Rotating before bounding: the transverse-field Ising model on two triangles that share a side

Each site has a spin ½ with Pauli matrices X, Y, Z, and a string is a product of these. Enclose the lowest eigenvalue E₀ of
  (a) H = −Z₁Z₂ − Z₁Z₃ − Z₂Z₃ − Z₂Z₄ − Z₃Z₄ − X₁ − X₂ − X₃ − X₄
  (b) H = 3Z₁Z₂ + 3Z₁Z₃ + 2Z₂Z₃ + 3Z₂Z₄ + 3Z₃Z₄ − 5X₁ − 3X₂ − 3X₃ − 5X₄

Bounds, including intermediate ones, are rounded outwards (lower ones down, upper ones up). Percentages come from the rounded numbers as printed.

(a) A sum Σ aP of mutually anticommuting strings squares to Σ a², so it is at least −√(Σ a²). Splitting the terms into such groups,
  −X₁ − Z₁Z₂ ≥ −√(1 + 1) = −√2
  −X₂ − Z₂Z₃ ≥ −√(1 + 1) = −√2
  −X₃ − Z₁Z₃ ≥ −√(1 + 1) = −√2
  −X₄ − Z₂Z₄ ≥ −√(1 + 1) = −√2
  −Z₃Z₄ ≥ −1
and E₀ ≥ −1 − 4√2 ≥ −6.6569.

A unitary U = exp(iθG/2) keeps the spectrum but changes this bound, so G and θ can be chosen to improve it. A string P that anticommutes with G becomes U†PU = cP + i·sPG, where c = cos θ and s = sin θ. G = Y₁Z₃ with c = 0.6, s = −0.8 sends
  −Z₁Z₂ → −0.6Z₁Z₂ + 0.8X₁Z₂Z₃, −Z₁Z₃ → −0.6Z₁Z₃ + 0.8X₁, −X₁ → −0.6X₁ − 0.8Z₁Z₃, −X₃ → −0.6X₃ + 0.8Y₁Y₃
and gives H′ = −0.6Z₁Z₂ + 0.8X₁Z₂Z₃ − 1.4Z₁Z₃ + 0.2X₁ − Z₂Z₃ − Z₂Z₄ − Z₃Z₄ − X₂ − 0.6X₃ + 0.8Y₁Y₃ − X₄.
G = Z₃Y₄ with c = 0.6, s = −0.8 sends
  −Z₂Z₄ → −0.6Z₂Z₄ + 0.8Z₂Z₃X₄, −Z₃Z₄ → −0.6Z₃Z₄ + 0.8X₄, −0.6X₃ → −0.36X₃ + 0.48Y₃Y₄, 0.8Y₁Y₃ → 0.48Y₁Y₃ + 0.64Y₁X₃Y₄, −X₄ → −0.6X₄ − 0.8Z₃Z₄
and gives H″ = −0.6Z₁Z₂ + 0.8X₁Z₂Z₃ − 1.4Z₁Z₃ + 0.2X₁ − Z₂Z₃ − 0.6Z₂Z₄ + 0.8Z₂Z₃X₄ − 1.4Z₃Z₄ + 0.2X₄ − X₂ − 0.36X₃ + 0.48Y₃Y₄ + 0.48Y₁Y₃ + 0.64Y₁X₃Y₄.

Grouping again,
  0.2X₁ − 0.6Z₁Z₂ ≥ −0.633
  −X₂ − Z₂Z₃ ≥ −1.415
  −0.36X₃ − 1.4Z₁Z₃ + 0.8X₁Z₂Z₃ + 0.48Y₃Y₄ ≥ −1.721
  0.48Y₁Y₃ + 0.8Z₂Z₃X₄ − 1.4Z₃Z₄ ≥ −1.683
  0.2X₄ − 0.6Z₂Z₄ + 0.64Y₁X₃Y₄ ≥ −0.9
so E₀ ≥ −6.352.

For an upper bound, use the original H and take these blocks side by side (unnormalized, with Z = 1 on ↑):
  4|↑⟩ + |↓⟩ on site 1, with ⟨X₁⟩ = 8/17, ⟨Z₁⟩ = 15/17
  5|↑⟩ + |↓⟩ on site 2, with ⟨X₂⟩ = 5/13, ⟨Z₂⟩ = 12/13
  5|↑⟩ + |↓⟩ on site 3, with ⟨X₃⟩ = 5/13, ⟨Z₃⟩ = 12/13
  4|↑⟩ + |↓⟩ on site 4, with ⟨X₄⟩ = 8/17, ⟨Z₄⟩ = 15/17
A term's mean is the product of its parts' means in the blocks. This gives ⟨H⟩ = −(15/17)·(12/13) − (15/17)·(12/13) − (12/13)·(12/13) − (12/13)·(15/17) − (12/13)·(15/17) − 8/17 − 5/13 − 5/13 − 8/17 ≤ −5.8203.

Hence −6.352 ≤ E₀ ≤ −5.8203, a gap of 9.1% of the trial energy's depth below the spectrum's mean (at 0). Numerically (uncertified) E₀ ≈ −5.9547, so the lower bound has 75% of the slack.

(b) Grouping the terms,
  −5X₁ + 3Z₁Z₂ ≥ −√(25 + 9) = −√34
  −3X₂ + 3Z₂Z₄ ≥ −√(9 + 9) = −3√2
  −3X₃ + 3Z₁Z₃ ≥ −√(9 + 9) = −3√2
  −5X₄ + 3Z₃Z₄ ≥ −√(25 + 9) = −√34
  2Z₂Z₃ ≥ −2
and E₀ ≥ −2 − 6√2 − 2√34 ≥ −22.1472.

G = Y₁Z₂ with c = 0.6, s = 0.8 sends
  3Z₁Z₂ → 1.8Z₁Z₂ + 2.4X₁, 3Z₁Z₃ → 1.8Z₁Z₃ + 2.4X₁Z₂Z₃, −5X₁ → −3X₁ + 4Z₁Z₂, −3X₂ → −1.8X₂ − 2.4Y₁Y₂
and gives H′ = 5.8Z₁Z₂ − 0.6X₁ + 1.8Z₁Z₃ + 2.4X₁Z₂Z₃ + 2Z₂Z₃ + 3Z₂Z₄ + 3Z₃Z₄ − 1.8X₂ − 2.4Y₁Y₂ − 3X₃ − 5X₄.
G = Z₃Y₄ with c = 0.6, s = 0.8 sends
  3Z₂Z₄ → 1.8Z₂Z₄ + 2.4Z₂Z₃X₄, 3Z₃Z₄ → 1.8Z₃Z₄ + 2.4X₄, −3X₃ → −1.8X₃ − 2.4Y₃Y₄, −5X₄ → −3X₄ + 4Z₃Z₄
and gives H″ = 5.8Z₁Z₂ − 0.6X₁ + 1.8Z₁Z₃ + 2.4X₁Z₂Z₃ + 2Z₂Z₃ + 1.8Z₂Z₄ + 2.4Z₂Z₃X₄ + 5.8Z₃Z₄ − 0.6X₄ − 1.8X₂ − 2.4Y₁Y₂ − 1.8X₃ − 2.4Y₃Y₄.
G = Y₁Z₂ with c = 0.96, s = 0.28 sends
  5.8Z₁Z₂ → 5.568Z₁Z₂ + 1.624X₁, −0.6X₁ → −0.576X₁ + 0.168Z₁Z₂, 1.8Z₁Z₃ → 1.728Z₁Z₃ + 0.504X₁Z₂Z₃, 2.4X₁Z₂Z₃ → 2.304X₁Z₂Z₃ − 0.672Z₁Z₃, −1.8X₂ → −1.728X₂ − 0.504Y₁Y₂, −2.4Y₁Y₂ → −2.304Y₁Y₂ + 0.672X₂
and gives H‴ = 5.736Z₁Z₂ + 1.048X₁ + 1.056Z₁Z₃ + 2.808X₁Z₂Z₃ + 2Z₂Z₃ + 1.8Z₂Z₄ + 2.4Z₂Z₃X₄ + 5.8Z₃Z₄ − 0.6X₄ − 1.056X₂ − 2.808Y₁Y₂ − 1.8X₃ − 2.4Y₃Y₄.

Grouping again,
  1.048X₁ + 1.056Z₁Z₃ ≥ −1.488
  −1.056X₂ + 5.736Z₁Z₂ + 2.808X₁Z₂Z₃ ≥ −6.474
  −2.808Y₁Y₂ + 2Z₂Z₃ ≥ −3.448
  −1.8X₃ + 2.4Z₂Z₃X₄ + 5.8Z₃Z₄ ≥ −6.53
  −0.6X₄ + 1.8Z₂Z₄ − 2.4Y₃Y₄ ≥ −3.06
so E₀ ≥ −21.

For an upper bound, use the original H and start from the state with X₁ = X₂ = X₃ = X₄ = 1. Apply U in turn for
  G = Z₃Y₄, c₁ = 12/13, s₁ = −5/13
  G = Y₁Z₃, c₂ = 12/13, s₂ = −5/13
  G = Z₁Y₂, c₃ = 12/13, s₃ = −5/13
  G = Z₂Y₄, c₄ = 24/25, s₄ = −7/25
Only products of the fixed strings have nonzero means in the starting state, so ⟨Z₁Z₂⟩ = s₃ = −5/13, ⟨Z₁Z₃⟩ = s₂ = −5/13, ⟨Z₂Z₃⟩ = s₂s₃ = 25/169, ⟨Z₂Z₄⟩ = s₁s₂s₃c₄ + c₁s₄ = −17196/54925, ⟨Z₃Z₄⟩ = s₁c₄ + c₁s₂s₃s₄ = −4476/10985, ⟨X₁⟩ = c₂c₃ = 144/169, ⟨X₂⟩ = c₃c₄ = 288/325, ⟨X₃⟩ = c₁c₂ = 144/169, ⟨X₄⟩ = c₁c₄ − s₁s₂s₃s₄ = 47797/54925. This gives ⟨H⟩ = 3·(−5/13) + 3·(−5/13) + 2·(25/169) + 3·(−17196/54925) + 3·(−4476/10985) − 5·(144/169) − 3·(288/325) − 3·(144/169) − 5·(47797/54925) ≤ −17.9996.

Hence −21 ≤ E₀ ≤ −17.9996, a gap of 17% of the trial energy's depth below the spectrum's mean (at 0). Numerically E₀ ≈ −18.0525, so the lower bound has 98% of the slack.